Consistent marginals for the spin-½ XXZ chain with a field along x

Each site n ∈ ℤ has a spin Sₙ of length ½ (ħ = 1), and

H = Σₙ [SˣₙSˣₙ₊₁ + SʸₙSʸₙ₊₁ + 2 SᶻₙSᶻₙ₊₁ − 0.25 Sˣₙ].

Bound the ground-state energy per site, e, by requiring a cluster's density matrix to look translation invariant.

Gaps and percentages come from the printed, rounded numbers, unless stated otherwise.

On S₁…S₅, sharing each term equally among its copies gives

K = (1/4) (Sˣ₁Sˣ₂ + Sʸ₁Sʸ₂ + Sˣ₂Sˣ₃ + Sʸ₂Sʸ₃ + Sˣ₃Sˣ₄ + Sʸ₃Sʸ₄ + Sˣ₄Sˣ₅ + Sʸ₄Sʸ₅) + (1/2) (Sᶻ₁Sᶻ₂ + Sᶻ₂Sᶻ₃ + Sᶻ₃Sᶻ₄ + Sᶻ₄Sᶻ₅) − (1/20) (Sˣ₁ + Sˣ₂ + Sˣ₃ + Sˣ₄ + Sˣ₅),

whose translates add up to H. The lowest of the 32 levels of K is −0.6833. So e ≥ −0.6833 (bounds are verified and rounded outwards). Averaged over translations, the true state has the same reduced density matrix (marginal) on S₁…S₄ and S₂…S₅, and minimizing ⟨K⟩ under that condition raises the bound to −0.6451. To see what matters, each row below requires one more operator to have the same mean on all its copies in the cluster. Each was picked for its gain and simplicity, from up to 13 tried at that step.

operator | copies' means in the previous optimal density matrix | e ≥ | part of the full gain so far | lost if only this row is dropped (from unrounded values)
SˣₙSˣₙ₊₁Sˣₙ₊₂ | −0.09, 0.01, −0.09 | −0.6633 | 52% | 0.1%
SᶻₙSᶻₙ₊₁ | −0.218, −0.172, −0.172, −0.218 | −0.6503 | 86% | 9%
SʸₙSʸₙ₊₁ | −0.137, −0.121, −0.121, −0.137 | −0.6486 | 91% | under 0.1%
Sˣₙ | 0.063, 0.041, 0.013, 0.041, 0.063 | −0.6473 | 94% | 4%
SˣₙSˣₙ₊₁ + SʸₙSʸₙ₊₁ | −0.255, −0.251, −0.251, −0.255 | −0.6470 | 95% | 0.6%

The multipliers of these conditions add terms that cancel between translates. Rounded, they give the certificate

K′ = 0.2 (Sˣ₁Sˣ₂ + Sʸ₁Sʸ₂) + 0.3 (Sˣ₂Sˣ₃ + Sʸ₂Sʸ₃) + 0.3 (Sˣ₃Sˣ₄ + Sʸ₃Sʸ₄) + 0.2 (Sˣ₄Sˣ₅ + Sʸ₄Sʸ₅) + 0.28 Sᶻ₁Sᶻ₂ + 0.72 Sᶻ₂Sᶻ₃ + 0.72 Sᶻ₃Sᶻ₄ + 0.28 Sᶻ₄Sᶻ₅ − 0.02 Sˣ₁ − 0.06 Sˣ₂ − 0.09 Sˣ₃ − 0.06 Sˣ₄ − 0.02 Sˣ₅ − 0.04 Sˣ₁Sˣ₂Sˣ₃ + 0.08 Sˣ₂Sˣ₃Sˣ₄ − 0.04 Sˣ₃Sˣ₄Sˣ₅ − 0.02 Sʸ₁Sʸ₂ + 0.02 Sʸ₂Sʸ₃ + 0.02 Sʸ₃Sʸ₄ − 0.02 Sʸ₄Sʸ₅.

The lowest of the 32 levels of K′ is −0.649102. So e ≥ −0.6492. The last row's −0.6470 uses the multipliers before rounding, and the full −0.6451 uses all the conditions, in separate certificates.

Matrix-product states of bond dimension χ give e ≤ −0.615 (χ = 2) and −0.620 (χ = 4 to 32). The best product state found has −0.505, so the correlation energy is about 0.115. The table's three lower bounds impose no condition, equal means for the terms of H, and equal marginals. The gap from the third to −0.620 is given relative to the correlation energy.

cluster | states | no condition | terms of H | marginals | gap | time
S₁S₂ | 4 | −1 | −1 | −1 | 330% | 0.4 s
S₁S₂S₃ | 8 | −0.723 | −0.688 | −0.688 | 59% | 0.02 s
S₁…S₄ | 16 | −0.729 | −0.6833 | −0.6833 | 55% | 0.02 s
S₁…S₅ | 32 | −0.6833 | −0.6471 | −0.6451 | 22% | 0.04 s
S₁…S₆ | 64 | −0.680 | −0.644 | −0.644 | 21% | 0.1 s
S₁…S₇ | 128 | −0.665 | −0.635 | −0.633 | 11% | 3 s

Hence −0.633 ≤ e ≤ −0.620. The lower bound comes from the marginals on S₁…S₇, by a separate certificate that is not printed. On S₁…S₇, operators outside H close 13% of the gap left at −0.635.

uncertified mean | optimum on 5 spins | on 7 | trial state
SˣₙSˣₙ₊₁ + SʸₙSʸₙ₊₁ | −0.249 | −0.237 | −0.217
SᶻₙSᶻₙ₊₁ | −0.194 | −0.194 | −0.199
Sˣₙ | 0.031 | 0.031 | 0.027
SˣₙSˣₙ₊₁Sˣₙ₊₂ | −0.018 | −0.016 | −0.011
SʸₙSʸₙ₊₁ | −0.127 | −0.121 | −0.109

The optimum has entropy 0.98 bits on S₁…S₅ but 1.28 on S₁…S₄, a drop that no translation-invariant state can have. On S₁…S₇ the drop is 0.33 bits.

With coefficient g on O = Sˣₙ, equal marginals within S₁…S₆ and freshly optimized trial states with χ ≤ 16 give:

g | e ≥ | e ≤ | product state | gap | ⟨O⟩ at the optimum | in the trial state
−0.125 | −0.643 | −0.618 | −0.501 | 21% | 0.002 | 0.013
−0.25 | −0.644 | −0.620 | −0.505 | 21% | 0.004 | 0.027
−0.375 | −0.645 | −0.624 | −0.512 | 19% | 0.019 | 0.040
−0.5 | −0.649 | −0.630 | −0.521 | 17% | 0.043 | 0.054
−0.75 | −0.664 | −0.647 | −0.547 | 17% | 0.072 | 0.083